The spectral gap from a supersymmetric partner

(a) On the line let W = x³ + 1/4 and H₋ = −d²/dx² + W² − W′. Bound the gap Δ above its ground state.
(b) As in (a), with W = 3x³ + 1/4.

Bounds are rounded outwards (lower ones down, upper ones up). Percentages come from the rounded numbers as printed.

(a) With Q = d/dx + W, H₋ = Q†Q annihilates the normalizable exp(−∫W). QQ† has the same spectrum without that zero, so Δ is the lowest level of H = QQ† = −d²/dx² + V, with V = W² + W′. Here V = x⁶ + x³/2 + 3x² + 1/16.

The Bakry–Émery bound Δ ≥ inf 2W′ says nothing, as 2W′ = 6x² gets down to 0.

For real w(x), integrating ‖ψ′ + wψ‖² by parts gives H = A†A + U, with A = d/dx + w and U = V + w′ − w². As A†A ≥ 0, Δ ≥ inf U, and a number lies under U if the difference can be written with no negative term.

With w = ax, U = x⁶ + x³/2 + (3 − a²)x² + a + 1/16, and inf U is largest near a = 1.69. For w = 5x/3,
  w′ = 5/3 and w² = 25x²/9
  U = x⁶ + x³/2 + 2x²/9 + 83/48
  U − 83/48 = x⁶ + x³/2 + 2x²/9 = x²(x + 1/2)²[(x − 1/2)² + 1/2] + 5x²/144 ≥ 0
so Δ ≥ 83/48 > 1.729.

With w = bx³ + ax, U = (1 − b²)x⁶ − 2abx⁴ + x³/2 + (−a² + 3b + 3)x² + a + 1/16, and inf U is largest near a = 1.78 and b = 0.301. For w = 7x³/20 + 71x/40,
  w′ = 21x²/20 + 71/40 and w² = 49x⁶/400 + 497x⁴/400 + 5041x²/1600
  U = 351x⁶/400 − 497x⁴/400 + x³/2 + 1439x²/1600 + 147/80
  U − 147/80 = (351/400)x²(x² − 5/6)² + (11/50)x²(x + 25/22)² + 13x²/2200 ≥ 0
so Δ ≥ 147/80 > 1.837.

With w = sx³ + kx² + bx + a, U = (1 − s²)x⁶ − 2ksx⁵ − (2bs + k²)x⁴ + (−2as − 2bk + 1/2)x³ + (−2ak − b² + 3s + 3)x² + (2k − 2ab)x − a² + b + 1/16, and inf U is largest near a = 0.0594, b = 1.88, k = 0.102 and s = 0.336. For w = 5x³/16 + 7x²/64 + 15x/8 + 9/160,
  w′ = 15x²/16 + 7x/32 + 15/8 and w² = 25x⁶/256 + 35x⁵/512 + 4849x⁴/4096 + 57x³/128 + 18063x²/5120 + 27x/128 + 81/25600
  U = 231x⁶/256 − 35x⁵/512 − 4849x⁴/4096 + 7x³/128 + 2097x²/5120 + x/128 + 49519/25600
  U − 193/100 = (231/256)x²(x² − 5x/132 − 2/3)² + (19/1056)x²(x + 77/304)² + 2699x²/778240 + (1/256)(x + 1)² + 11/25600 ≥ 0
so Δ ≥ 193/100 = 1.93.

No orthogonality is needed for an upper bound on the partner. Take ψ = φ = e^(−7x²/6), so that ψ′/φ = −7x/3. Averaging over the normalized φ², x is Gaussian with mean 0 and variance 3/14, so ⟨x²⟩ = 3/14, ⟨x³⟩ = 0 and ⟨x⁶⟩ = 405/2744. Then
  kinetic = ⟨49x²/9⟩ = 7/6
  potential = ⟨x⁶ + x³/2 + 3x² + 1/16⟩ = 405/2744 + 9/14 + 1/16 = 4681/5488
and Δ ≤ 7/6 + 4681/5488 = 33251/16464 < 2.020.

So 1.930 ≤ Δ ≤ 2.020, a gap of 4.5% of Δ itself. Numerically (uncertified) Δ ≈ 1.9922. On the same scale the lower bounds 1.729, 1.837 and 1.930 miss it by 13%, 7.8% and 3.1%, and the upper by 1.4%.

(b) Here V = 9x⁶ + 3x³/2 + 9x² + 1/16.

The Bakry–Émery bound Δ ≥ inf 2W′ says nothing, as 2W′ = 18x² gets down to 0.

With w = ax, U = 9x⁶ + 3x³/2 + (9 − a²)x² + a + 1/16, and inf U is largest near a = 2.97. For w = 31x/10,
  w′ = 31/10 and w² = 961x²/100
  U = 9x⁶ + 3x³/2 − 61x²/100 + 253/80
  U − 74/25 = 9x⁶ + 3x³/2 − 61x²/100 + 81/400 = (x + 1/2)²[9x²(x − 1/2)² + (9/2)(x − 1/3)² + 11/500] + (361/2000)(x + 12/19)² ≥ 0
so Δ ≥ 74/25 = 2.96.

With w = bx³ + ax, U = (9 − b²)x⁶ − 2abx⁴ + 3x³/2 + (−a² + 3b + 9)x² + a + 1/16, and inf U is largest near a = 3.13 and b = 0.922. For w = x³ + 25x/8,
  w′ = 3x² + 25/8 and w² = x⁶ + 25x⁴/4 + 625x²/64
  U = 8x⁶ − 25x⁴/4 + 3x³/2 + 143x²/64 + 51/16
  U − 51/16 = 8x⁶ − 25x⁴/4 + 3x³/2 + 143x²/64 = 8x²(x² − 9/20)² + (19/20)x²(x + 15/19)² + 677x²/30400 ≥ 0
so Δ ≥ 51/16 > 3.187.

With w = sx³ + kx² + bx + a, U = (9 − s²)x⁶ − 2ksx⁵ − (2bs + k²)x⁴ + (−2as − 2bk + 3/2)x³ + (−2ak − b² + 3s + 9)x² + (2k − 2ab)x − a² + b + 1/16, and inf U is largest near a = 0.0593, b = 3.26, k = 0.177 and s = 1.00. For w = x³ + 3x²/16 + 13x/4 + 9/160,
  w′ = 3x² + 3x/8 + 13/4 and w² = x⁶ + 3x⁵/8 + 1673x⁴/256 + 213x³/160 + 13547x²/1280 + 117x/320 + 81/25600
  U = 8x⁶ − 3x⁵/8 − 1673x⁴/256 + 27x³/160 + 1813x²/1280 + 3x/320 + 84719/25600
  U − 33/10 = 8x²(x² − 3x/128 − 5/12)² + (9/5440)x²(x + 34/9)² + 65521x⁴/522240 + (1/256)(x + 6/5)² + 19/5120 ≥ 0
so Δ ≥ 33/10 = 3.3.

Take ψ = φ = e^(−2x²), so that ψ′/φ = −4x. Averaging over the normalized φ², x is Gaussian with mean 0 and variance 1/8, so ⟨x²⟩ = 1/8, ⟨x³⟩ = 0 and ⟨x⁶⟩ = 15/512. Then
  kinetic = ⟨16x²⟩ = 2
  potential = ⟨9x⁶ + 3x³/2 + 9x² + 1/16⟩ = 135/512 + 9/8 + 1/16 = 743/512
and Δ ≤ 2 + 743/512 = 1767/512 < 3.452.

So 3.300 ≤ Δ ≤ 3.452, a gap of 4.5% of Δ itself. Numerically (uncertified) Δ ≈ 3.4091. On the same scale the lower bounds 2.960, 3.187 and 3.300 miss it by 13%, 6.5% and 3.2%, and the upper by 1.3%.